Three electrons in a triple well, in one dimension

Three electrons (ħ = m = 1) move in the continuum on the whole line, in the potential v(x) = −7 exp(−(x + 2.5)²) − 6 exp(−x²) − 7 exp(−(x − 2.5)²). They have the softened Coulomb repulsion w(r) = 1/√(r² + 1). E is the lowest doublet, and E′ the lowest quartet.

Bounds, including those on v and orbital energies, are rounded outwards (lower ones down, upper ones up). Gaps come from the printed numbers.

Cutting the line at ±6 with Neumann conditions can only lower E, and v ≥ −0.001 outside. With one, two or three electrons out there, their repulsion dropped and the rest bounded as below, the energy is at least −10.551 − 0.001 = −10.552, −5.379 − 2 × 0.001 = −5.381 or −3 × 0.001 = −0.003. So a lower bound for |x| < 6 holds on the whole line, up to −10.552.

Inside the cuts, orbitals 1 to 4 have energies of at least −5.379, −5.375, −4.595, −2.868. Dropping w gives E ≥ −2 × 5.379 − 5.375 = −16.133.

A preliminary trial state gives E ≤ −14.84. Bazley's inequality w ≥ P[P(w + c)⁻¹P]⁻¹P − c holds for any projection P and shift c > 0. If P keeps the orbital products with energy under the cutoff −14.84 + 3c, all others stay at or above −14.84, and a finite matrix gives the bound. Projected singly, the pairs in the orbitals (1,1,2), even or odd under exchange, would trade means for harmonic means:
pair | number | ⟨w⟩ | 1/⟨1/(w + 0.3)⟩ − 0.3
(1,1) even | 1 | 0.542 | 0.401
(1,2) odd | 1.5 | 0.543 − 0.340 ≈ 0.203 | 0.201
(1,2) even | 0.5 | 0.543 + 0.340 ≈ 0.883 | 0.867
First order is about −16.133 + 0.542 + 1.5 × 0.203 + 0.5 × 0.883 ≈ −14.845. The cutoff −13.94 keeps eight doublets and gives −14.862. The best trial state's main configurations in the first eight orbitals have these uncertified weights.
orbitals | energy | in that matrix's lowest state | in the best trial state
(1,1,2) | −2 × 5.379 − 5.375 = −16.133 | 0.9948 | 0.9929
(1,2,3) | −5.379 − 5.375 − 4.595 = −15.349 | 0.0052 | 0.0063
all others | – | under 0.0005 | 0.0008

Rayleigh–Ritz with walls at ±6 gives upper bounds, and gaps are relative to w's effect, 1.28.
c | cutoff | Neumann states | lower | upper | gap | time
0.3 | −13.94 | 8 | −14.862 | −14.846 | 1.3% | 30 ms
0.7 | −12.74 | 20 | −14.8563 | −14.8475 | 0.69% | 30 ms
1.5 | −10.34 | 63 | −14.8512 | −14.8494 | 0.14% | 30 ms
3 | −5.84 | 268 | −14.85014 | −14.84991 | 0.018% | 70 ms
5 | 0.16 | 884 | −14.849992 | −14.849967 | 0.0020% | 0.35 s
So −14.849992 ≤ E ≤ −14.849967. Removing electrons in turn (the least spin is lowest, by Lieb–Mattis) leaves two electrons in [−10.55045, −10.55044], costing 4.299517 to 4.299552, then one electron in [−5.37829, −5.37828], costing 5.17215 to 5.17217.

The same method encloses the other state.
state | bound without w (inside the cuts) | main orbitals and weight | lower | upper | minus E
lowest quartet | −15.349 | (1,2,3), over 99% | −14.3648342 | −14.3648292 | [0.4851328, 0.4851628]

Other repulsions give:
w | E | E′ − E
0.1/√(r² + 1) | [−16.00227, −16.00225] | [0.75402, 0.75405]
0.25/√(r² + 1) | [−15.80945, −15.80942] | [0.70899, 0.70903]
0.5/√(r² + 1) | [−15.48873, −15.48864] | [0.63402, 0.63412]
1.5/√(r² + 1) | [−14.21726, −14.21696] | [0.33953, 0.33984]